Necessary and sufficient conditions for the finite-range well r² to bind

In the continuum in three dimensions, H = −∇² − g v(r) (ħ = 1, mass ½), with v(r) = r² for r < 1 and v = 0 beyond. For angular momenta ℓ = 0, 1, 2, 3, 5, 6 and 15, bound the coupling at which the first bound state appears.

Bounds and their coefficients are rounded outwards (lower bounds down, sufficient couplings up). The table of lower bounds and the errors come from the printed numbers.

With t = ln r and λ = ℓ + ½, a sector binds exactly when some w(t), which stands for √r times the radial function, has ∫(w′² + λ²w²) dt < g∫q w² dt, where q = r²v. Hölder's inequality and the sharp Sobolev inequality on the line then require g^p I(p) ≥ C(2λ)^(2p−1), with I(p) = ∫q^p dt and C = p^p Γ(p)²/((p − 1)^(p−1) Γ(2p)) (Glaser–Martin–Grosse–Thirring). p = 1 is Bargmann's condition.

I(1) = ∫₀¹ r³ dr = 1/4 = 0.25, so g ≥ 8λ
I(5/4) ≈ 0.200000, so g ≥ 9.3441λ^(6/5)
I(3/2) ≈ 0.166667, so g ≥ 8.4323λ^(4/3)
I(2) = ∫₀¹ r⁷ dr = 1/8 = 0.125, so g ≥ 6.5319λ^(3/2)
I(3) = ∫₀¹ r¹¹ dr = 1/12 ≈ 0.0833333, so g ≥ 4.4208λ^(5/3)
I(4) = ∫₀¹ r¹⁵ dr = 1/16 = 0.0625, so g ≥ 3.4317λ^(7/4)
I(6) = ∫₀¹ r²³ dr = 1/24 ≈ 0.0416667, so g ≥ 2.5339λ^(11/6)
p → ∞ is Hardy's bound. q peaks at r = 1, and q ≤ 1 gives g ≥ λ².

The resulting lower bounds on g are:
ℓ | p = 1 | 5/4 | 3/2 | 2 | 3 | 4 | 6 | ∞
0 | 4.00 | 4.06 | 3.34 | 2.30 | 1.39 | 1.02 | 0.711 | 0.250
1 | 12.0 | 15.20 | 14.4 | 11.9 | 8.68 | 6.97 | 5.32 | 2.25
2 | 20.0 | 28.0 | 28.6 | 25.8 | 20.3 | 17.0 | 13.5 | 6.25
3 | 28.0 | 42.0 | 44.8 | 42.7 | 35.6 | 30.7 | 25.1 | 12.2
5 | 44.0 | 72.2 | 81.8 | 84.2 | 75.7 | 67.7 | 57.6 | 30.2
6 | 52.0 | 88.3 | 102 | 108 | 100 | 90.8 | 78.3 | 42.2
15 | 124 | 250 | 325 | 398 | 425 | 415 | 385 | 240

Martin's s-wave condition is g² ∫v dr ∫r²v dr ≥ 1. Here ∫v dr = 1/3 ≈ 0.333333 and ∫r²v dr = 1/5 = 0.2, so g ≥ 3.87.

Any trial w gives a sufficient coupling, the left side's integral over the right's. Calogero's has a kink at r = R, and the Sobolev optimizers are smooth.
ℓ = 0: √min(r/R, R/r) with R = 0.86 gives 1/0.21373, or 4.68. √sech(ln(r/0.79)) gives (3π/8)/0.243390, or 4.85.
ℓ = 1: min(r/R, R/r)^(3/2) with R = 0.87 gives 3/0.16745, or 18.0. √sech(3 ln(r/0.83)) gives (9π/8)/0.215172, or 16.43.
ℓ = 2: min(r/R, R/r)^(5/2) with R = 0.89 gives 5/0.13873, or 36.1. √sech(5 ln(r/0.86)) gives (15π/8)/0.188384, or 31.27.
ℓ = 3: min(r/R, R/r)^(7/2) with R = 0.9 gives 7/0.11891, or 58.9. √sech(7 ln(r/0.87)) gives (21π/8)/0.166746, or 49.46.
ℓ = 5: min(r/R, R/r)^(11/2) with R = 0.91 gives 11/0.093057, or 118.3. sech(11 ln(r/0.88)/2) gives (44/3)/0.155595, or 94.3.
ℓ = 6: min(r/R, R/r)^(13/2) with R = 0.92 gives 13/0.084156, or 155. sech(13 ln(r/0.89)/2) gives (52/3)/0.143624, or 120.7.
ℓ = 15: min(r/R, R/r)^(31/2) with R = 0.95 gives 31/0.045886, or 676. sech²(31 ln(r/0.92)/4) gives (248/5)/0.104335, or 475.4.

A validated node count gives the true thresholds, and relative errors are measured from the middle of its interval. The table has them for the better upper bound and for the best finite p above. Its last columns share out the latter's loss, unless that is negligible, between the two inequalities, in the true state (uncertified).
ℓ | between | upper bound's error | p | its error | Hölder's share | Sobolev's
0 | 4.481 and 4.482 | 4.4% | 5/4 | 9.4% | 86% | 14%
1 | 16.100 and 16.101 | 2.0% | 5/4 | 5.6% | 88% | 12%
2 | 30.933 and 30.934 | 1.1% | 3/2 | 7.5% | 89% | 11%
3 | 48.748 and 48.749 | 1.5% | 3/2 | 8.1% | 86% | 14%
5 | 92.79 and 92.80 | 1.6% | 2 | 9.3% | 88% | 12%
6 | 118.85 and 118.86 | 1.6% | 2 | 9.1% | 87% | 13%
15 | 466.55 and 466.56 | 1.9% | 3 | 8.9% | 86% | 14%